Two-electron density-matrix bounds for isothiazole (C₃H₃NS), (6e, 6o)

The model geometry is planar Cs, with these bond lengths in Å: C1–C2 1.41; C1–C3 1.36; C2–N 1.31; N–S 1.63; C3–S 1.71; C1–H1 1.07; C2–H2 1.08; C3–H3 1.07. Angles: C3–C1–C2 110°, N–C2–C1 116°, H1–C1–C2 125°, H2–C2–C1 125°, H3–C3–C1 129°. H is the Coulomb Hamiltonian of 6 electrons in the 6 natural orbitals of a ¹A′ CASSCF/def2-SVP solution, with 19 inner orbitals (17 a′, 2 a″) kept full. This finite model is defined by its integrals in double precision, and its lower bounds say nothing about the continuum.

Orbitals (Cs labels; main atomic weights):
1 (a′): σ(N–S); N 2p 50%, S 3p 40%
2 (a″): π(C–C, C–N); C2 2p 38%, C1 2p 37%
3 (a″): π(C2–N, C1–C3); N 2p 44%, C3 2p 29%
4 (a″): π*(C–N, N–S, C–S, C–C); C3 2p 31%, N 2p 30%, C2 2p 17%
5 (a″): π*(C–C, C–N); C1 2p 39%, C2 2p 34%
6 (a′): σ*(N–S); S 3p 42%, N 2p 31%

The determinant Φ with occupations |222000⟩ lies at −567.0360 hartree. E is H's lowest singlet eigenvalue, in millihartree (mEh) from there, and −E will be called the correlation energy. How closely does each positivity condition bound E, and what does it forbid?

Energy bounds are rounded outwards (lower ones down, upper ones up). The gaps and percentages that follow come from the printed numbers, and are rounded down where marked ≥.

⟨H⟩ is linear in the one- and two-electron density matrices (the moments), so its minimum under conditions that every state obeys is a lower bound, here certified in interval arithmetic. The minimizing moments are called the optimum. With annihilators a, occupations n = a†a and their total N, ⟨B†B⟩ ≥ 0 for any linear combination B of monomials aa (D), a†a† (Q) or a†a (G). For aaa (T1) or a†aa (T2), the three-electron terms cancel in ⟨B†B + BB†⟩ ≥ 0. The moments are spin-invariant, and obey the sum rules ⟨X(N − 6)⟩ = ⟨XS_z⟩ = 0 for X = 1 or a†a. So the 6 electrons form 6 singlet and 9 triplet pairs, as do the 6 holes. The 204 distinct moments fill blocks of these sizes.
operators | A′ | A″
D, Q, spin 0 | 13 | 8
D, Q, spin 1 | 7 | 8
G, spin 0 | 20 | 16
G, spin 1 | 20 | 16
T1, spin 1/2 | 34 | 36
T1, spin 3/2 | 12 | 8
T2, spin 1/2 | 104 | 112
T2, spin 3/2 | 46 | 44

H couples Φ by V = 110 mEh to a function with occupations |211110⟩ that lies Δ = 884 above it, so those two alone reach about Δ/2 − √(V² + Δ²/4) = −13. Full CI (95 ¹A′ functions) gives a state Ψ with the leading weights |222000⟩ 0.921, |211110⟩ 0.025, |220200⟩ 0.022, |202020⟩ 0.0077, |022002⟩ 0.0077, |121101⟩ 0.0064 and occupations 1.975, 1.949, 1.913, 0.086, 0.051, 0.025. Ψ proves E ≤ −78.095 and is numerically exact, so a lower bound's gap to that is its own slack. Among cheaper upper bounds, CISD (31 functions) gives −74.4, CISDT (64 functions) gives −74.7 and CISDTQ (89 functions) gives −78.053.

In the ladder, Pauli caps each spin orbital at one electron. An eigenvalue is the least value of a condition's mean square over B with coefficients of norm 1, and the last column has those below −10⁻⁵ of the next two conditions, at each optimum.
conditions | E ≥ | gap | gap over −E | seconds | eigenvalues
D | −1898 | 1819.905 | 2330% | 0.05 | Q −2.0, G −6.0
D+Pauli | −1348 | 1269.905 | 1626% | 0.06 | Q −1.0, G −3.4
DQ | −280 | 201.905 | 259% | 0.06 | G −1.1, T1 −0.30
DG | −85.95 | 7.855 | 10% | 0.1 | Q −0.025, T1 −0.021
DQG | −84.31 | 6.215 | 8.0% | 0.1 | T1 −0.0075, T2 −0.013
DQG+T1 | −79.350 | 1.255 | 1.6% | 0.2 | T2 −0.0022
DQG+T2 | −78.324 | 0.229 | 0.29% | 0.8 | T1 −0.00002
DQG+T1+T2 | −78.322 | 0.227 | 0.29% | 0.9 | –

D alone lets orbital 1 [σ(N–S)] hold 2.71 electrons, and Pauli closes 30% of the D gap.

The D+Pauli optimum violates Q, for example on orbital 1 [σ(N–S)]. For B = a†₁↑a†₁↓, B†B = (1−n₁↑)(1−n₁↓) = 1 − n₁↑ − n₁↓ + n₁↑n₁↓ has the mean 0.009 in Ψ, but −0.856 in that optimum. In all, Q closes 84% of the D+Pauli gap. Imposing this inequality alone gives E ≥ −1162, or 17% of the gain from Q.

The DQ optimum violates G, for example on orbitals 5 [π*(C–C, C–N)] and 6 [σ*(N–S)]. For B = a†₅↑a₆↓, B†B = (1−n₅↑)n₆↓ = n₆↓ − n₅↑n₆↓ has the mean 0.012 in Ψ, but −0.074 in that optimum. In all, G closes 97% of the DQ gap. Imposing this inequality alone gains next to nothing. All of G on these 2 orbitals gains next to nothing.

The DG optimum violates Q, for example on orbitals 2 [π(C–C, C–N)], 3 [π(C2–N, C1–C3)], 4 [π*(C–N, N–S, C–S, C–C)] and 5 [π*(C–C, C–N)]. Take B₁ = a†₅↑a†₅↓, B₂ = a†₄↑a†₄↓, B₃ = a†₃↑a†₃↓ and B₄ = a†₂↑a†₂↓.
rounded mean of | Ψ | DG
B₁†B₁ = (1−n₅↑)(1−n₅↓) = 1 − n₅↑ − n₅↓ + n₅↑n₅↓ | 0.961 | 0.964
B₂†B₂ = (1−n₄↑)(1−n₄↓) = 1 − n₄↑ − n₄↓ + n₄↑n₄↓ | 0.941 | 0.948
B₃†B₃ = (1−n₃↑)(1−n₃↓) = 1 − n₃↑ − n₃↓ + n₃↑n₃↓ | 0.027 | 0.029
B₄†B₄ = (1−n₂↑)(1−n₂↓) = 1 − n₂↑ − n₂↓ + n₂↑n₂↓ | 0.012 | 0.016
B₁†B₂ = a₅↓a₅↑a†₄↑a†₄↓ = a†₄↑a†₄↓a₅↓a₅↑ | 0.014 | 0.019
B₁†B₃ = a₅↓a₅↑a†₃↑a†₃↓ = a†₃↑a†₃↓a₅↓a₅↑ | −0.058 | −0.088
B₁†B₄ = a₅↓a₅↑a†₂↑a†₂↓ = a†₂↑a†₂↓a₅↓a₅↑ | −0.090 | −0.116
B₂†B₃ = a₄↓a₄↑a†₃↑a†₃↓ = a†₃↑a†₃↓a₄↓a₄↑ | −0.148 | −0.149
B₂†B₄ = a₄↓a₄↑a†₂↑a†₂↓ = a†₂↑a†₂↓a₄↓a₄↑ | −0.059 | −0.076
B₃†B₄ = a₃↓a₃↑a†₂↑a†₂↓ = a†₂↑a†₂↓a₃↓a₃↑ | 0.014 | 0.007
For B = B₁ + B₂ + 4B₃ + 4B₄, the last column gives ⟨B†B⟩ = 0.964 + 0.948 + 16×0.029 + 16×0.016 + 2×0.019 − 8×0.088 − 8×0.116 − 8×0.149 − 8×0.076 + 32×0.007 = −0.538, against 0.162 in Ψ. In all, Q closes 21% of the DG gap. Imposing this 4×4 block alone gives E ≥ −85.39, or 34% of the gain from Q. All of Q on these 4 orbitals gives E ≥ −85.03, or 56% of that gain.

The DQG optimum violates T1, for example on orbitals 2 [π(C–C, C–N)], 3 [π(C2–N, C1–C3)] and 5 [π*(C–C, C–N)]. Take B₁ = a₅↓a₃↑a₂↑ and B₂ = a₅↑a₃↑a₂↓ (braces are anticommutators).
rounded mean of | Ψ | DQG
{B₁†, B₁} = n₂↑n₃↑n₅↓ + (1−n₂↑)(1−n₃↑)(1−n₅↓) = 1 − n₂↑ − n₃↑ − n₅↓ + n₂↑n₃↑ + n₂↑n₅↓ + n₃↑n₅↓ | 0.003 | 0.002
{B₂†, B₂} = n₂↓n₃↑n₅↑ + (1−n₂↓)(1−n₃↑)(1−n₅↑) | 0.006 | 0.000
{B₁†, B₂} = [n₃↑ + (1−n₃↑)]a†₂↑a†₅↓a₅↑a₂↓ = a†₂↑a†₅↓a₅↑a₂↓ | 0.004 | 0.005
In the last column B₂ has a mean square of about zero, which by Cauchy–Schwarz leaves no room for such a cross term. For B = B₁ − B₂, ⟨B†B + BB†⟩ = 0.002 + 0.000 − 2×0.005 = −0.008, against 0.001 in Ψ. In all, T1 closes 80% of the DQG gap. Imposing this 2×2 block alone gives E ≥ −83.88, or 8.7% of the gain from T1. All of T1 on these 3 orbitals gives E ≥ −83.71, or 12% of that gain.

The DQG optimum violates T2, for example on orbitals 2 [π(C–C, C–N)], 3 [π(C2–N, C1–C3)] and 5 [π*(C–C, C–N)]. Take B₁ = a†₂↓a₃↑a₂↑ and B₂ = a†₅↓a₅↑a₃↑.
rounded mean of | Ψ | DQG
{B₁†, B₁} = n₂↑(1−n₂↓)n₃↑ + (1−n₂↑)n₂↓(1−n₃↑) = n₂↓ − n₂↑n₂↓ + n₂↑n₃↑ − n₂↓n₃↑ | 0.003 | 0.001
{B₂†, B₂} = n₃↑n₅↑(1−n₅↓) + (1−n₃↑)(1−n₅↑)n₅↓ | 0.006 | 0.000
{B₁†, B₂} = −[n₃↑ + (1−n₃↑)]a†₂↑a†₅↓a₅↑a₂↓ = −a†₂↑a†₅↓a₅↑a₂↓ | −0.004 | −0.005
In the last column B₂ has a mean square of about zero, which by Cauchy–Schwarz leaves no room for such a cross term. For B = B₁ + B₂, ⟨B†B + BB†⟩ = 0.001 + 0.000 − 2×0.005 = −0.009, against 0.001 in Ψ. In all, T2 closes 96% of the DQG gap. Imposing this 2×2 block alone gives E ≥ −83.62, or 12% of the gain from T2. All of T2 on these 3 orbitals gives E ≥ −82.98, or 22% of that gain.

T2 closes 82% of the DQG+T1 gap. Its eigenvalue −0.0022 at that optimum belongs to B = 0.48 a†₃↓a₄↓a₃↑ − 0.38 n₃↑a₄↑ − 0.24 a†₃↑a₄↑a₂↑ + 0.23 a†₂↓a₅↑a₃↓ − 0.21 a†₃↓a₄↓a₂↑ + …

The optima's moments, here and above, are uncertified. In this selection, n with no arrow counts both spins, and S is an orbital's spin.
rounded mean of | Ψ | DQG+T1+T2 | DQG+T1 | DQG | DQ
n₁ | 1.975 | 1.975 | 1.974 | 1.972 | 1.729
n₂ | 1.949 | 1.949 | 1.948 | 1.942 | 1.532
n₃ | 1.913 | 1.913 | 1.911 | 1.911 | 1.535
n₄ | 0.086 | 0.087 | 0.088 | 0.088 | 0.472
n₅ | 0.051 | 0.052 | 0.053 | 0.058 | 0.462
n₆ | 0.025 | 0.025 | 0.026 | 0.028 | 0.271
a†₄↑a†₄↓a₃↓a₃↑ | −0.148 | −0.147 | −0.147 | −0.142 | −0.352
a†₆↑a†₆↓a₁↓a₁↑ | −0.091 | −0.092 | −0.093 | −0.096 | −0.176
a†₅↑a†₅↓a₂↓a₂↑ | −0.090 | −0.090 | −0.090 | −0.109 | −0.170
S₂·S₃ | −0.015 | −0.015 | −0.015 | −0.009 | 0.108
S₄·S₅ | −0.015 | −0.015 | −0.015 | −0.009 | 0.108

So −78.322 ≤ E ≤ −78.095. CISD provably holds at least 74.4/84.31 ≥ 88.2% of the correlation energy by DQG, and 74.4/78.322 ≥ 94.9% by DQG+T1+T2.